Driven two-mode Jaynes–Cummings model with a Stark term and a Kerr term: bounds on ⟨b†b⟩

A doublet (σz = ±1, σ₊ = σ₋† = |↑⟩⟨↓|) couples to untruncated oscillators a and b. In units of a's quantum,
H = a†a + 2b†b + σz − 0.1σz a†a + 0.25a†²a² + 0.4(abσ₊ + a†b†σ₋) + 1.5(σ₊ + σ₋).
Enclose ⟨b†b⟩ in the lowest of the states that H connects to |0,0,↓⟩ (no quanta in a, none in b).

Bounds are rounded outwards (lower ones down, upper ones up), and pivots are rounded down. Widths come from the printed numbers.

abσ₊ annihilates |0,0,↓⟩, and σ₊ and a†b†σ₋ alternately generate |0,0,↓⟩, |0,0,↑⟩, |1,1,↓⟩, |1,1,↑⟩, |2,2,↓⟩, …. In this chain d(n) = ⟨n|H|n⟩ and β(n) = ⟨n−1|H|n⟩², counting sites from 0.
|j,j,↓⟩: d(2j) = j + 2j − 1 + 0.1j + 0.25j(j−1) = 0.25j² + 2.85j − 1, β(2j) = 0.16j².
|j,j,↑⟩: d(2j+1) = j + 2j + 1 − 0.1j + 0.25j(j−1) = 0.25j² + 2.65j + 1, β(2j+1) = 2.25.
Thus d = −1, 1, 2.1, 3.9, 5.7, 7.3, 9.8, 11.2, … and β = 0, 2.25, 0.16, 2.25, 0.64, 2.25, 1.44, 2.25, ….

The lowest state is a trial state for H + εb†b, whose lowest level therefore obeys E(ε) ≤ E(0) + ε⟨b†b⟩. So E(0) is needed from above, and E(±ε) from below. The state ψ = (50, −27, 3, −1) has Σψ² = 3239 and Σdψ² = −2500 + 729 + 18.9 + 3.9 = −1748.2, and the links subtract 2(1350√2.25 + 81√0.16 + 3√2.25) ≥ 4123.8, so ⟨H⟩ ≤ (−1748.2 − 4123.8)/3239 ≤ −1.8129. Its own value of b†b, (9 + 1)/3239 ≈ 0.00309, is no bound.

For ε = 0.05, d(2j) = 0.25j² + 2.9j − 1 and d(2j+1) = 0.25j² + 2.7j + 1. For any weight q > 0, a link can lower the energy by at most qψ(n)² + (β/q)ψ(n−1)², by a completed square. So H ≥ diag R, with R(n) = d(n) − q(n) − β(n+1)/q(n+1) and q(0) = 0. The weights q(2j) = 3.2j and q(2j+1) = 5 give
R(2j) = 0.25j² + 2.9j − 1 − 3.2j − 0.45 = 0.25j² − 0.3j − 1.45,
R(2j+1) = 0.25j² + 2.7j + 1 − 5 − 0.05(j+1) = 0.25j² + 2.65j − 4.05.
Beyond site 3, R(n) ≥ R(4) = −1.05 ≥ x = −1.813, so there the pivots of H − x, eliminated inwards by p(n) = d(n) − x − β(n+1)/p(n+1), are at least q(n). From q(4) = 6.4, rounding down:
p(3): 5.763 − 0.64/6.4 → 5.663
p(2): 3.963 − 2.25/5.663 → 3.5656
p(1): 2.813 − 0.16/3.5656 → 2.7681
p(0): 0.813 − 2.25/2.7681 → 0.0001
All are positive, so E(0.05) ≥ −1.813.

For ε = −0.05, d(2j) = 0.25j² + 2.8j − 1 and d(2j+1) = 0.25j² + 2.6j + 1. The same q gives R(2j) = 0.25j² − 0.4j − 1.45 and R(2j+1) = 0.25j² + 2.55j − 4.05. Beyond site 3, R(n) ≥ R(4) = −1.25 ≥ x = −1.8133, and from q(4) = 6.4:
p(3): 5.6633 − 0.64/6.4 → 5.5633
p(2): 3.8633 − 2.25/5.5633 → 3.4588
p(1): 2.8133 − 0.16/3.4588 → 2.767
p(0): 0.8133 − 2.25/2.767 → 0.0001
So E(−0.05) ≥ −1.8133.

Hence ⟨b†b⟩ ≥ (−1.813 + 1.8129)/0.05 = −0.002 (which is trivial) and ⟨b†b⟩ ≤ (−1.8129 + 1.8133)/0.05 = 0.008. With more digits in the energies, and ⟨b†b⟩ ≈ 0.00315 as the scale:
last site kept | ε | lower | upper | width/⟨b†b⟩
1 | ±0.1 | −0.12 | 0.12 | 76
1 | ±0.01 | −1.13 | 1.13 | 717
1 | ±0.001 | −11.3 | 11.3 | 7175
3 | ±0.1 | 0.00284 | 0.00346 | 0.20
3 | ±0.01 | 0.0010 | 0.0053 | 1.4
3 | ±0.001 | −0.018 | 0.024 | 13
6 | ±0.1 | 0.00305 | 0.00326 | 0.067
6 | ±0.01 | 0.003138 | 0.003159 | 0.0067
6 | ±0.001 | 0.0031471 | 0.0031499 | 8.9e-4

The curvature −E″(0) ≈ 0.0020 adds about 0.0020|ε| to the width at small ε, while errors in the energies are divided by |ε|. From the row with last site 6 and ε = ±0.001, 0.0031471 ≤ ⟨b†b⟩ ≤ 0.0031499.